Testing a 2-RDM bound against second-order perturbation theory: 6 electrons in 7 orbitals of ethenethiol

Ethenethiol (C₂H₄S, SMILES C=CS, with its heavy atoms numbered from the left). Bond lengths in Å: C1–C2 1.32; C2–S 1.75. We keep 6 electrons in 7 localized RHF/def2-SVP orbitals, and freeze the other 26. Filled in the mean field: 1 = σ(C2–S), 2 = π(C1–C2), 3 = p(S). Empty: 4 = π*(C1–C2), 5 = σ*(C2–S), 6 = outer π(C2–S), 7 = outer σ(C2–S). Outer orbitals lie beyond the valence shells.

H = Σ h_pq E_pq + ½ Σ (pq|rs)(E_pq E_rs − δ_qr E_ps), where E_pq = a_p†a_q + b_p†b_q, and a and b annihilate up and down electrons. Our bounds are for this finite model, defined by these rounded integrals, with h_pq = h_qp, (pq|rs) = (qp|rs) = (rs|pq) and all others zero. Repulsion integrals under 15 were replaced by their mean field. All energies are in millihartree.
h11 = −2864, h22 = −2005, h33 = −2069, h44 = −1747, h55 = −1987, h66 = −1339, h77 = −1403, h15 = −104, h17 = 174, h23 = −125, h24 = 267, h26 = 11, h34 = 16, h36 = −271, h46 = 2, h57 = −50
(11|11) = 644, (11|22) = 348, (11|33) = 399, (11|44) = 380, (11|55) = 546, (11|66) = 458, (11|77) = 456, (22|22) = 453, (22|33) = 227, (22|44) = 459, (22|55) = 342, (22|66) = 260, (22|77) = 256, (33|33) = 461, (33|44) = 244, (33|55) = 381, (33|66) = 446, (33|77) = 441, (44|44) = 491, (44|55) = 376, (44|66) = 279, (44|77) = 273, (55|55) = 521, (55|66) = 426, (55|77) = 416, (66|66) = 478, (66|77) = 442, (77|77) = 457
(13|13) = 29, (14|14) = 17, (15|15) = 128, (16|16) = 51, (17|17) = 53, (24|24) = 133, (26|26) = 15, (34|34) = 18, (35|35) = 20, (36|36) = 72, (37|37) = 76, (45|45) = 19, (56|56) = 39, (57|57) = 28
(11|15) = 46, (11|17) = −102, (11|23) = 30, (11|24) = −101, (11|36) = 101, (11|46) = 19, (11|57) = 39, (22|15) = 84, (22|26) = −43, (22|34) = −41, (22|36) = 35, (22|46) = 26, (22|57) = 27, (33|15) = −64, (33|17) = −23, (33|24) = −40, (33|26) = 16, (33|34) = 43, (33|36) = 35, (44|15) = 96, (44|26) = −45, (44|34) = −43, (44|36) = 37, (44|46) = 29, (44|57) = 27, (55|15) = 54, (55|17) = −62, (55|23) = 22, (55|24) = −98, (55|36) = 64, (55|46) = 23, (55|57) = 22, (66|15) = −57, (66|17) = −44, (66|24) = −54, (66|34) = 32, (66|36) = 53, (77|15) = −50, (77|17) = −47, (77|24) = −52, (77|34) = 31, (77|36) = 49
(12|14) = −15, (12|45) = −15, (13|16) = 34, (13|35) = −19, (13|37) = 27, (13|56) = −24, (14|45) = 17, (15|24) = −41, (15|26) = −23, (15|34) = −31, (15|46) = 17, (16|35) = −22, (16|37) = 32, (16|56) = −39, (17|36) = −25, (17|57) = −23, (23|24) = −24, (24|46) = −23, (35|37) = −21, (35|56) = 18, (36|57) = 18, (37|56) = −32

To see why a bound on the energy E of the lowest singlet is loose, we weaken the correlation. Let F = Σ ε_p n_p, where ε is the diagonal of the Fock matrix, and replace H by F + λ(H − F). Does the bound get the energy right to second order in λ, and which conditions make it do so? The variational 2-RDM (two-electron reduced density matrix) lower bound, or bootstrap, is a semidefinite program. Its unknowns are the one- and two-body moments (expectation values), and it minimizes ⟨H⟩ under conditions that the true state meets. The moments that it finds, the minimizer, need not be those of any state. They can be taken real, and averaged over spin rotations and the changes of orbitals' signs that leave H unchanged. We start with the sum rules ⟨N⟩ = 6, ⟨E_pq N⟩ = 6⟨E_pq⟩ and ⟨S²⟩ = 0, and with ⟨O†O⟩ ≥ 0 for every O that removes two electrons (the P condition), adds two (Q) or moves one (G). At each step we try further conditions, shortlist them by their results, and from that list keep the cheapest that gains at least two thirds as much as the best, as λ → 0 when we aim at weak coupling and otherwise at λ = 1.

For orbital 1, say, α1 = a1†a1, β1 = b1†b1, α1′ = 1 − α1, n1 = E11, m1 = 2 − n1, S1 is its spin, and z1, s1 and d1 project on zero, single and double occupation. A configuration lists the number of electrons in each orbital. The upper bound comes from a trial state, here the lowest singlet eigenvector, at −8538.110. Its main configurations, with their weights rounded down, are 2220000 94.5%, 2022000 3.3%, 0220200 0.55%, 1121100 0.20%, 2200002 0.20%, 1211100 0.19%. Numbers are computed in floating point unless they are called proved. Proved bounds are rounded outwards. Unproved energies and gains can be off by 1 in their last digit, as we round them so that they add up. Working uses the printed numbers, an expectation value given without working uses the unrounded moments, and a 0 may be a small number rounded.

The ε_p = h_pp + Σ_i [2(pp|ii) − (pi|pi)], summed over filled i, are −755, −402, −385, 251, 403, 851 and 774. The mean-field determinant has ⟨H⟩ = −8480.
Second-order perturbation theory lowers the energy by λ² times the sum over excitations of a squared matrix element divided by the rise in F. That is 133²/1306 ≈ 13.54 for 22→44, 128²/2316 ≈ 7.07 for 11→55, 4·41²/1811 ≈ 3.71 for 12→45, 4(32² − 32·(−25) + 25²)/2765 ≈ 3.54 for 13→67, 76²/2318 ≈ 2.49 for 33→77, 4·31²/1794 ≈ 2.14 for 13→45, 72²/2472 ≈ 2.10 for 33→66, 53²/3058 ≈ 0.92 for 11→77 and 3.70 for the rest, which add up to 39.21.

At λ = 1, ½ and ¼, the lowest singlet's energy less the determinant's, divided by λ², is −58.110, −46.347 and −42.414. The gaps that P, Q and G leave, divided by λ², are 6.450, 4.537 and 4.075. Their limit as λ → 0 comes from another semidefinite program, for the first- and second-order changes in the moments, and is 3.824. It isn't zero, so P, Q and G get even the second-order energy wrong.

Step 1. We aim at weak coupling, and look at λ = ¼, with the lowest eigenvector there as the trial state. We show a few of the moments, rounded, in units of 10⁻⁵. We mostly pick ones that differ a lot from the trial state's, or that a test below depends on.
moment | meaning | trial state | minimizer
d6 | outer π(C2–S) doubly occupied | 8 | 14
m2m3 | holes in π(C1–C2) times holes in p(S) | 0 | 69
m2n4 | holes in π(C1–C2) times electrons in π*(C1–C2) | 344 | 363
m3n4 | holes in p(S) times electrons in π*(C1–C2) | 13 | 69
S1·S5 | spin correlation of σ(C2–S) and σ*(C2–S) | −18 | −25
E41E53 | electrons from σ(C2–S) to π*(C1–C2) and from p(S) to σ*(C2–S) | −918 | −1577
E51E62 | electrons from σ(C2–S) to σ*(C2–S) and from π(C1–C2) to outer π(C2–S) | 979 | 1617
Against the trial state, the minimizer changes the terms of H that move no electrons by +0.259. Among the others, it saves most on moving two electrons from σ(C2–S) and p(S) to π*(C1–C2) and σ*(C2–S) (−0.099), then two electrons from σ(C2–S) and π(C1–C2) to σ*(C2–S) and outer π(C2–S) (−0.073), then two electrons from σ(C2–S) and p(S) to outer π(C2–S) and outer σ(C2–S) (−0.054).
With K = n4 + n5 + n6 + n7 electrons excited, ⟨K(K − 1)⟩/⟨K⟩ would be 1 for double excitations alone. It is 1.00 in the trial state and 1.80 in the minimizer, whose excitations come in larger bunches.

To leading order, a double excitation's probability is the square of its amplitude, the moment that moves two electrons from given filled to given empty spin orbitals. So the sum of those squares, divided by half the number of excited electrons, should be at most 1 to that order. It is 0.998 in the trial state and 1.124 in the minimizer, which gets more amplitude than it pays for in excited electrons.

To find the numbered tests, we scan thousands of simple inequalities at the minimizer, and pick a few that it breaks, favouring short ones with a large estimated gain.

Erdahl's T1 condition is ⟨O†O + OO†⟩ ≥ 0 for any sum O of products of three annihilators. The three-body terms cancel.
(1) This tests the amplitude for moving an electron from π(C1–C2) to p(S) with the T1 operators u = a2b2a4, v = a2a3b4 and w = a3b3a4, writing (u,v) for ⟨u†v + vu†⟩.
(u,u) = ⟨α2β2α4 + α2′β2′α4′⟩ = ⟨α4 + α2′β2′ − α2′α4 − β2′α4⟩ = 95 + 89 − 94 − 88 = 2
(v,v) = ⟨α2α3β4 + α2′α3′β4′⟩ = ⟨β4 + α2′α3′ − α2′β4 − α3′β4⟩ = 95 + 18 − 88 − 17 = 8
(w,w) = ⟨α3β3α4 + α3′β3′α4′⟩ = ⟨α4 + α3′β3′ − α3′α4 − β3′α4⟩ = 95 + 24 − 18 − 17 = 84
(u,v) = ⟨−a3†b4†b2a4⟩ = −6
(u,w) = ⟨a3†b3†b2a2⟩ = 17
(v,w) = ⟨a4†b3†b4a2⟩ = 6
For O = 5u + 3v − w, (O,O) = 25(2) + 9(8) + 84 + 30(−6) − 10(17) − 6(6) = −180, which is impossible. The trial state gives 61.

(2) X = β1′ + α5 + α6 − α1′ − β6 takes integer values, so X(X − 1) ≥ 0.
⟨½X(X − 1)⟩ = ⟨α1′ + β6 − α1′β1′ − α1′α5 + β1′α5 − α1′α6 + β1′α6 + α1′β6 − β1′β6 + α5α6 − α5β6 − α6β6⟩ = −2.5, which is impossible. The trial state gives 3.4.

T2 is like T1, but for products of a creator followed by two annihilators. T2′ extends T2 by letting each of its two squares add its own single annihilators, on any of the same orbitals, to O. Braces limit O to some orbitals. Three sets in braces give the orbitals for each of O's three factors. Doublet or quartet limits O to that spin. Three-positivity is ⟨O†O⟩ ≥ 0 for every O with terms of degree one and three, with the three-body moments as new unknowns.
A condition's cost is its number of Lagrange multipliers: one for an equation or inequality, and r(r + 1)/2 for each spin block with r rows, which makes 3724 for P, Q and G.
Several candidates are chosen in advance, with each factor on all the filled or all the empty orbitals. They include two blocks of T2′ that we already expect, together, to get the second order right. To search for good orbitals for another condition, we estimate the gains of many choices at the λ that we look at, solve with up to three of the most promising, and list the best at that λ. Other candidates may just take the orbitals of a numbered test. In all we solve with 18 conditions, and list 12.
condition | cost | gap/λ² at 1 | at ½ | at ¼ | as λ → 0
(2) for every choice of orbitals | 105 | 6.429 | 4.458 | 3.994 | 3.737
(1) for every choice of orbitals | 210 | 6.302 | 4.249 | 3.848 | 3.672
quartet T1 | 630 | 5.091 | 3.203 | 2.897 | 2.774
T2 on {4,5,6,7}†{1,2,3}{1,2,3} | 744 | 6.450 | 4.537 | 4.075 | 3.824
T1 on {1,3,5,6,7} | 875 | 5.313 | 3.435 | 3.012 | 2.813
T2′ on {1,3,4,5}†{2,4}{2,3,4} | 981 | 5.396 | 3.491 | 3.148 | 3.014
three-positivity on {2,3,4} | 1094 | 5.801 | 3.573 | 3.096 | 2.874
T1 on {1,2,3}{4,5,6,7}{4,5,6,7} | 1347 | 5.244 | 3.260 | 2.868 | 2.680
T2′ on {4,5,6,7}†{1,2,3}{1,2,3} | 1353 | 5.055 | 2.218 | 1.427 | 0.908
T2′ on {1,2,3}†{4,5,6,7}{4,5,6,7} | 2124 | 4.551 | 1.826 | 1.122 | 0.749
T2 on {1,2,3}†{1,2,3}{4,5,6,7} | 3294 | 5.312 | 3.283 | 2.852 | 2.604
T2′ on {1,2,3}†{4,5,6,7}{4,5,6,7} plus T2′ on {4,5,6,7}†{1,2,3}{1,2,3} | 3477 | 4.028 | 1.357 | 0.581 | 0.000
The cheapest that gets the second order right, to these digits, is T2′ on {1,2,3}†{4,5,6,7}{4,5,6,7} plus T2′ on {4,5,6,7}†{1,2,3}{1,2,3}. We keep T2′ on {4,5,6,7}†{1,2,3}{1,2,3}.

Step 2. We aim at weak coupling, and look at λ = ¼, with the lowest eigenvector there as the trial state. The unit is now 10⁻⁶.
moment | meaning | trial state | minimizer
m1 | holes in σ(C2–S) | 876 | 767
z1 | σ(C2–S) empty | 261 | 277
m2m3 | holes in π(C1–C2) times holes in p(S) | 2 | 600
m2n7 | holes in π(C1–C2) times electrons in outer σ(C2–S) | 1 | 460
E61E73 | electrons from σ(C2–S) to outer π(C2–S) and from p(S) to outer σ(C2–S) | −16837 | −18779
⟨K(K − 1)⟩/⟨K⟩ is 1.80, against 1.00 in the trial state.

The ratio of squared amplitudes to excited pairs is now 0.999.

(3) The spin of σ*(C2–S) can couple to σ(C2–S) only while that holds one electron, and S1·S5 is −¾ in a singlet and ¼ in a triplet. So S1·S5 ≥ −¾ s1.
⟨¾ s1 + S1·S5⟩ = ¾(213) + (−178) = −18.25, which is impossible. The trial state gives 86.

(4) W = 2 S1·S5 + S1·S6 vanishes unless σ(C2–S) has an unpaired electron. If only orbital 5 has one too, W ≥ −3/2, and if only 6 has, W ≥ −¾. If both have, W is ¾ in the quartet and −¾ ± ½√3 in the doublets. So, rounding down, W ≥ −(13/8) s1.
⟨(13/8) s1 + 2 S1·S5 + S1·S6⟩ = (13/8)(213) + 2(−178) + (−67) ≈ −77, which is impossible. The trial state gives 147.

We can ask that a few orbitals have a positive reduced density matrix, with only the electron numbers and spins that the other orbitals can complete. Its higher moments are new unknowns, shared with any other condition on those orbitals.
We solve with 14 conditions, and list 9.
condition | cost | gap/λ² at 1 | at ½ | at ¼ | as λ → 0
(3) for every choice of orbitals | 42 | 5.052 | 2.187 | 1.378 | 0.846
density matrix of {1,5,6} | 105 | 4.862 | 2.017 | 1.250 | 0.760
quartet T2 on {1,3,5,6,7} | 1275 | 3.735 | 1.223 | 0.617 | 0.258
T1 on {1,2,3}{4,5,6,7}{4,5,6,7} | 1347 | 4.379 | 1.756 | 1.084 | 0.705
T2′ on {1,5,6,7}†{1,5}{3,5,6} | 1695 | 4.375 | 1.647 | 0.906 | 0.443
quartet T2 on {1,2,3,4,6,7}†{1,3,4,5}{2,3,4,5} | 1830 | 3.848 | 1.600 | 1.011 | 0.682
T2′ on {1,2,3}†{4,5,6,7}{4,5,6,7} | 2124 | 4.028 | 1.357 | 0.581 | 0.000
doublet T1 on {1,2,3}{3,4,5,7}{4,5,6,7} | 2145 | 4.195 | 1.713 | 1.081 | 0.720
T2 on {1,2,3}†{1,2,3}{4,5,6,7} | 3294 | 4.440 | 1.799 | 1.098 | 0.699
The cheapest that gets the second order right, to these digits, is T2′ on {1,2,3}†{4,5,6,7}{4,5,6,7}. We keep quartet T2 on {1,3,5,6,7}.

Step 3. We aim at full strength, and look at λ = 1. The unit is now 10⁻⁵.
moment | meaning | trial state | minimizer
m1m2 | holes in σ(C2–S) times holes in π(C1–C2) | 401 | 2481
m2m3 | holes in π(C1–C2) times holes in p(S) | 192 | 1562
m2n4 | holes in π(C1–C2) times electrons in π*(C1–C2) | 14172 | 15182
E41E52 | electrons from σ(C2–S) to π*(C1–C2) and from π(C1–C2) to σ*(C2–S) | −3017 | −364
E51E43 | electrons from σ(C2–S) to σ*(C2–S) and from p(S) to π*(C1–C2) | 8495 | 10480
Against the trial state, the minimizer changes the terms of H that move no electrons by +6.95. Among the others, it saves most on moving two electrons from σ(C2–S) and p(S) to π*(C1–C2) and σ*(C2–S) (−1.23), then two electrons from σ(C2–S) and π(C1–C2) to π*(C1–C2) and σ*(C2–S) (−0.82), then a pair from σ(C2–S) to σ*(C2–S) (−0.71).
⟨K(K − 1)⟩/⟨K⟩ is 1.67, against 1.05 in the trial state.

(5) This tests the amplitude for moving an electron from p(S) to π*(C1–C2) with the T2 operators u = b3†a2a4 and v = b4†a2a4.
(u,u) = ⟨α2β3′α4 + α2′β3α4′⟩ = ⟨α2′ − α2′β3′ − α2′α4 + β3′α4⟩ = 3934 − 482 − 3822 + 425 = 55
(v,v) = ⟨α2α4β4′ + α2′α4′β4⟩ = ⟨α4 − α2′α4 + α2′β4 − α4β4⟩ = 4093 − 3822 + 3769 − 3739 = 301
(u,v) = ⟨b4†b3α2′ − b4†b3α4⟩ = −65 − 133 = −198
For O = 2u + v, (O,O) = 4(55) + 301 + 4(−198) = −271, which is impossible. The trial state gives 307.

We solve with 11 conditions, and list 7.
condition | cost | gap/λ² at 1 | at ½ | at ¼ | as λ → 0
T2 on {3,4}†{2}{4} | 13 | 3.718 | 1.212 | 0.611 | 0.258
T1 on {1,2,3}{1,2,3}{4,5,6,7} | 744 | 3.577 | 1.133 | 0.555 | 0.223
three-positivity on {2,3,4} | 1094 | 3.299 | 0.974 | 0.483 | 0.215
density matrices of {1,2,3,4} and {2,3,4,6} | 1804 | 2.332 | 0.497 | 0.218 | 0.127
T2′ on {1,2,3}†{4,5,6,7}{4,5,6,7} | 2124 | 3.301 | 1.062 | 0.458 | 0.000
T2 on {1,2,3}†{1,2,3}{4,5,6,7} | 3294 | 3.563 | 1.161 | 0.580 | 0.244
quartet T2 on {1,2,3,4,5,6} | 4095 | 2.534 | 0.707 | 0.336 | 0.176
The cheapest that gets the second order right, to these digits, is T2′ on {1,2,3}†{4,5,6,7}{4,5,6,7}. We keep the density matrices of {1,2,3,4} and {2,3,4,6}.

Step 4. We aim at full strength, and look at λ = 1. The unit is now 10⁻⁴.
moment | meaning | trial state | minimizer
m1m2 | holes in σ(C2–S) times holes in π(C1–C2) | 40 | 130
m2n5 | holes in π(C1–C2) times electrons in σ*(C2–S) | 39 | 116
m3n5 | holes in p(S) times electrons in σ*(C2–S) | 56 | 139
E51² | a pair from σ(C2–S) to σ*(C2–S) | −1520 | −1572
E41E53 | electrons from σ(C2–S) to π*(C1–C2) and from p(S) to σ*(C2–S) | −481 | −684
Against the trial state, the minimizer changes the terms of H that move no electrons by +5.37. Among the others, it saves most on moving two electrons from σ(C2–S) and p(S) to π*(C1–C2) and σ*(C2–S) (−0.95), then a pair from σ(C2–S) to σ*(C2–S) (−0.66), then a pair from π(C1–C2) to π*(C1–C2) (−0.64).
⟨K(K − 1)⟩/⟨K⟩ is 1.39, against 1.05 in the trial state.

We solve with 8 conditions, and list 5.
condition | cost | gap/λ² at 1 | at ½ | at ¼ | as λ → 0
density matrices of {1,2,5}, {1,2,6}, {1,2,7} and {1,3,5} | 420 | 2.261 | 0.485 | 0.213 | 0.127
T1 on {1,2,3}{1,2,3}{4,5,6,7} | 744 | 2.220 | 0.476 | 0.209 | 0.125
T2′ on {1,2,4,5} | 2928 | 2.196 | 0.489 | 0.217 | 0.127
quartet T2 on {1,2,3,4,5}†{1,2,3,4,5,7}{2,3,4,5,6,7} | 5565 | 1.818 | 0.424 | 0.194 | 0.119
T2 on {4,5,6,7}†{1,2,3}{4,5,6,7} | 5832 | 2.193 | 0.475 | 0.205 | 0.119
We keep quartet T2 on {1,2,3,4,5}†{1,2,3,4,5,7}{2,3,4,5,6,7}.

At λ = 1 the gap is now 1.818, and the error in the second-order energy has gone from 3.824 to 0.119. Leaving out each addition in turn would lose 0.262, 0.545, 0.622 and 0.514 at λ = 1. For comparison, P, Q and G would leave 2.334 with all of T1 at a cost of 6958, or 0.129 with all of T2′ at a cost of 74781.

For the conditions that we kept, the Lagrange multipliers write H as a constant plus terms with nonnegative expectation values (a sum-of-squares certificate, too long to print). Rounding them and the trial state, checking in exact arithmetic and rounding the result outwards proves −8539.928 ≤ E ≤ −8538.109.
Evaluating the certificate in the trial state shows where the remaining gap is, rounded so as to add up: 0.200 in P, 0.077 in Q, 0.620 in G, 0.072 in T2′ on {4,5,6,7}†{1,2,3}{1,2,3}, 0.304 in quartet T2 on {1,3,5,6,7}, 0.147 in the density matrices of {1,2,3,4} and {2,3,4,6} and 0.398 in quartet T2 on {1,2,3,4,5}†{1,2,3,4,5,7}{2,3,4,5,6,7}.